The saturation field of the Kondo–Heisenberg model on the square lattice

Spin-½ electrons move on an infinite two-dimensional lattice. Each site i also has a localized spin ½, labelled i′. The bond vectors, in the lattice basis, are (1,0), (0,1). Each site has four bonds.

  H = Σ_bonds [−t T_ij + J′ S_i′·S_j′] + Σ_sites J_K S_i·S_i′,

with T_ij = Σ_σ (c†_iσ c_jσ + h.c.), n_i = n_i↑ + n_i↓ and S_i the spin at i. Here t = 1, J′ = 0.5 and J_K = −2. There is n = 1 electron per site. A field adds −ω times the total Sᶻ. What is the least ω = ω_c at which the state with all spins up is a ground state?

Bounds are rounded outwards (lower ones down, upper ones up), and Lanczos's values of Δ up. Percentages come from the printed bounds.

A lower bound on ω_c. The polarized state cannot hop, and is an eigenstate of H with energy −0.25 per site. If one flipped spin changes H by Δ, a dilute gas of them wins for ω < −Δ. Apply S⁻_i, summed over the cells R with phase exp(ik·R) at k = (π, π). Lanczos's recursion from this state has the diagonal elements 1, 15/17, 885/731, 26715/36851, ≈1.2777 and squared couplings 17, 5504/289, 29138/1849, ≈17.094. Numbers marked ≈ are rounded from exact fractions, which the later steps use. Two vectors give Δ = 16/17 − √(1/289 + 17) ≤ −3.1823, and further ones −5.0088, −5.7854 and −6.2065.
A larger basis has every configuration, up to translation, that H reaches in a few steps from a flip within one site. With 146 of them, the lowest Δ is about 0.000 at k = (0, 0), −1.848 at (0, π/2), −2.983 at (0, π), −2.888 at (π/3, π/3), −5.724 at (2π/3, 2π/3), −5.629 at (π, π/2) and −6.763 at (π, π). At k = (π, π) the proved bounds are:
steps | configurations | ω_c is at least
1 | 6 | 3.2304
2 | 14 | 5.0563
3 | 26 | 5.8549
4 | 42 | 6.2517
6 | 86 | 6.6113
9 | 182 | 6.8077
12 | 314 | 6.8858
The flip can also fall apart. A hole at k = (π, π) changes H by at most −3.5000, and a distant down electron at k = (0, 0) by at most −3.5000, so ω_c ≥ 7, which is better.

An upper bound. Spread the terms of one cell of H − ωSᶻ over equivalent places in a cluster operator h. The whole is then a positive sum of symmetric copies of h, so if all spins up is lowest in each, it is an exact ground state. The table has the least ω for which this was proved, with each type of term's total shared equally and with the shares optimized. Sites are named by position, so 10 is the site at (1,0).
row | sites | bonds | equal weights | optimized | excess over 7 | seconds
(a) | 00 01 | 1 | 7.083 | 7.083 | 1.2% | <0.1
(b) | 00 01 10 | 2 | 7.546 | 7.056 | 0.80% | 0.1
(c) | 00 01 10 11 | 4 | 7.042 | 7.042 | 0.60% | 0.4
(d) | 00 01 02 11 | 3 | 8.289 | 7.042 | 0.60% | 0.6

Row (a), with sites numbered from 1 as listed, has bonds 12. At ω = 7.09, take
  h = −2 T_12 − 2(S_1·S_1′ + S_2·S_2′)/2 + S_1′·S_2′ − 7.09(Sᶻ_1 + Sᶻ_2)/2 − 7.09(Sᶻ_1′ + Sᶻ_2′)/2.
All spins up has −7.34. With Sᶻ lower by ½, 1, 3/2, … the lowest levels exceed that by about 0.02, 0.004, 2.78, 2.53, 6.33, 7.09, 10.66, 14.18. So ω_c ≤ 7.09. The table's 7.083 has a separate certificate, not shown, with less rounded coefficients.

Row (b) has bonds 12 13. At ω = 7.06, take
  h = −2(T_12 + T_13)/2 − 0.988 S_1·S_1′ − 1.012(S_2·S_2′ + S_3·S_3′)/2 + (S_1′·S_2′ + S_1′·S_3′)/2 − 3.544 Sᶻ_1 − 3.516(Sᶻ_2 + Sᶻ_3)/2 − 3.483 Sᶻ_1′ − 3.577(Sᶻ_2′ + Sᶻ_3′)/2.
All spins up has −7.31. The levels exceed that by about 0.01, 0.001, 0.98, 1.48, 2.42, 3.06, 3.94, 4.70, 7.60, 8.85, 11.52, 14.12. So ω_c ≤ 7.06. The table's 7.056 has a separate certificate.

Result: 7 ≤ ω_c ≤ 7.042. So no larger complex can lie more than 0.042 per flip below the best of the trial states. The upper bound comes from row (c), by a separate certificate that is not shown.